The magnetization curve of the spin-½ Heisenberg twisted AB₂ chain

Each cell n ∈ ℤ has spins aₙ, bₙ and cₙ of length ½ (ħ = 1), and

H = H₀ − h Sᶻ_total, with H₀ = Σₙ [aₙ·bₙ + cₙ·aₙ₊₁ + 1.5 (aₙ·cₙ + bₙ·aₙ₊₁)].

Bound M, the ground state's Sᶻ per cell, for h ≥ 0.

Bounds on energies, M and h are rounded outwards (lower ones down, upper ones up). Widths come from the printed bounds.

Let e(h) be the ground-state energy per cell. At h = 2.1, the translates of

K = a₁·b₁ + c₁·a₂ + 1.5 a₁·c₁ + 1.5 b₁·a₂ − 1.05 aᶻ₁ − 1.05 aᶻ₂ − 2.1 bᶻ₁ − 2.1 cᶻ₁

add up to H. The sectors of K begin at 4.4 for total Sᶻ = −2 (1 state), 0.219 for −1 (4), −3.0034 for 0 (6), −2.931 for 1 (4) and −1.9 for 2 (1). So e(2.1) ≥ −3.004.

Below, L ≤ e comes in the same way from clusters of up to ten spins, with the best added operator that cancels between translates. These are separate certificates, which are not printed, and L(2.1) = −2.905 improves on the bound from K. A matrix-product state with ⟨H₀⟩ ≤ ε and magnetization m (both rounded safely) gives e ≤ U = ε − hm, rounded up. Reversing all spins shows that M ≥ 0 for h > 0. A ground state at h is a trial state at h′, so (h′ − h)M ≤ U(h) − L(h′), and the best h′ on each side gives the last column. A cluster certificate proves M = 1.5 for h > 3.751.

h | ε | m | U | L | proved M
0 | −1.8526 | 0.5 | −1.8526 | −1.8562 | within ±0.51
0.3 | −1.8526 | 0.5 | −2.0026 | −2.0051 | 0.488 to 0.502
0.6 | −1.8526 | 0.5 | −2.1526 | −2.1548 | 0.4940 to 0.5016
0.9 | −1.8526 | 0.5 | −2.3026 | −2.3047 | 0.4960 to 0.5020
1.2 | −1.8526 | 0.5 | −2.4526 | −2.4546 | 0.4972 to 0.5027
1.5 | −1.8526 | 0.5 | −2.6026 | −2.6046 | 0.4979 to 0.5040
1.8 | −1.8526 | 0.5 | −2.7526 | −2.7547 | 0.4983 to 0.5080
2.1 | −1.8526 | 0.5 | −2.9026 | −2.905 | 0.498 to 0.588
2.4 | −1.5079 | 0.648 | −3.0631 | −3.079 | 0.52 to 0.84
2.7 | −1.1265 | 0.7983 | −3.2819 | −3.313 | 0.67 to 0.96
3 | −0.778 | 0.9206 | −3.5398 | −3.573 | 0.76 to 1.06
3.3 | −0.3604 | 1.053 | −3.8353 | −3.857 | 0.87 to 1.21
3.6 | 0.2791 | 1.2376 | −4.1762 | −4.198 | 1.06 to 1.42
3.9 | 1.25 | 1.5 | −4.6 | −4.6 | 1.5

The trial energy −1.8526 − 0.5h exceeds L(0) by at most 0.0036 and L(2.1) by at most 0.0024, so 0.5 − 0.0036/h ≤ M ≤ 0.5 + 0.0024/(2.1 − h) in between. For 0.525 ≤ h ≤ 1.575, this keeps M within 0.493 to 0.505, where 1/2 is 1/3 of saturation. The trial state at h = 0 has, averaged over n, ⟨aᶻₙ⟩ = −0.282, ⟨bᶻₙ⟩ = 0.391, ⟨cᶻₙ⟩ = 0.391, ⟨aₙ·bₙ⟩ = −0.288, ⟨cₙ·aₙ₊₁⟩ = −0.288, ⟨aₙ·cₙ⟩ = −0.426 and ⟨bₙ·aₙ₊₁⟩ = −0.426.

At h = 1.2, the rows 0.3 and 2.1 give (−2.0051 + 2.4526)/0.9 ≤ M ≤ (−2.4526 + 2.905)/0.9. That interval depends on the cluster (a run of sites in the order a₁, b₁, c₁, a₂, …) as follows.

best of up to three clusters of each length, by the sum of both L | L(0.3) | L(2.1) | M(1.2) | width, as a part of saturation | time
a₁…a₂ | −2.584 | −3.004 | 0 to 0.62 | 41% | 0.05 s
b₁…c₂ | −2.066 | −3.204 | 0.42 to 0.84 | 28% | 0.07 s
a₁…c₂ | −2.053 | −2.953 | 0.44 to 0.56 | 8.0% | 0.1 s
a₁…a₃ | −2.03 | −2.92 | 0.469 to 0.520 | 3.4% | 0.3 s
a₁…b₃ | −2.019 | −2.916 | 0.481 to 0.515 | 2.3% | 0.6 s
a₁…c₃ | −2.0112 | −2.9112 | 0.490 to 0.510 | 1.3% | 1 s
first table (up to 10 spins) | −2.0051 | −2.905 | 0.4972 to 0.5027 | 0.37% | 12 s

The rounded table can't prove an exactly flat plateau, but it limits how wide one can be. A state of magnetization M has ⟨H₀⟩ ≥ L + hM for every row of the first table. To be a ground state it must lie at or below every trial energy, which is possible only between the fields listed here for chosen values of M.

M | ⟨H₀⟩ ≥ | lowest h | highest h
0 | −1.8562 | 0 | (−1.8526 + 1.8562)/0.5 ≤ 0.01
1/2 | −1.8546 | 0 | (−1.5079 + 1.8546)/(0.648 − 0.5) ≤ 2.35
1 | −0.557 | (−0.557 + 1.1265)/(1 − 0.7983) ≥ 2.82 | (0.2791 + 0.557)/(1.2376 − 1) ≤ 3.52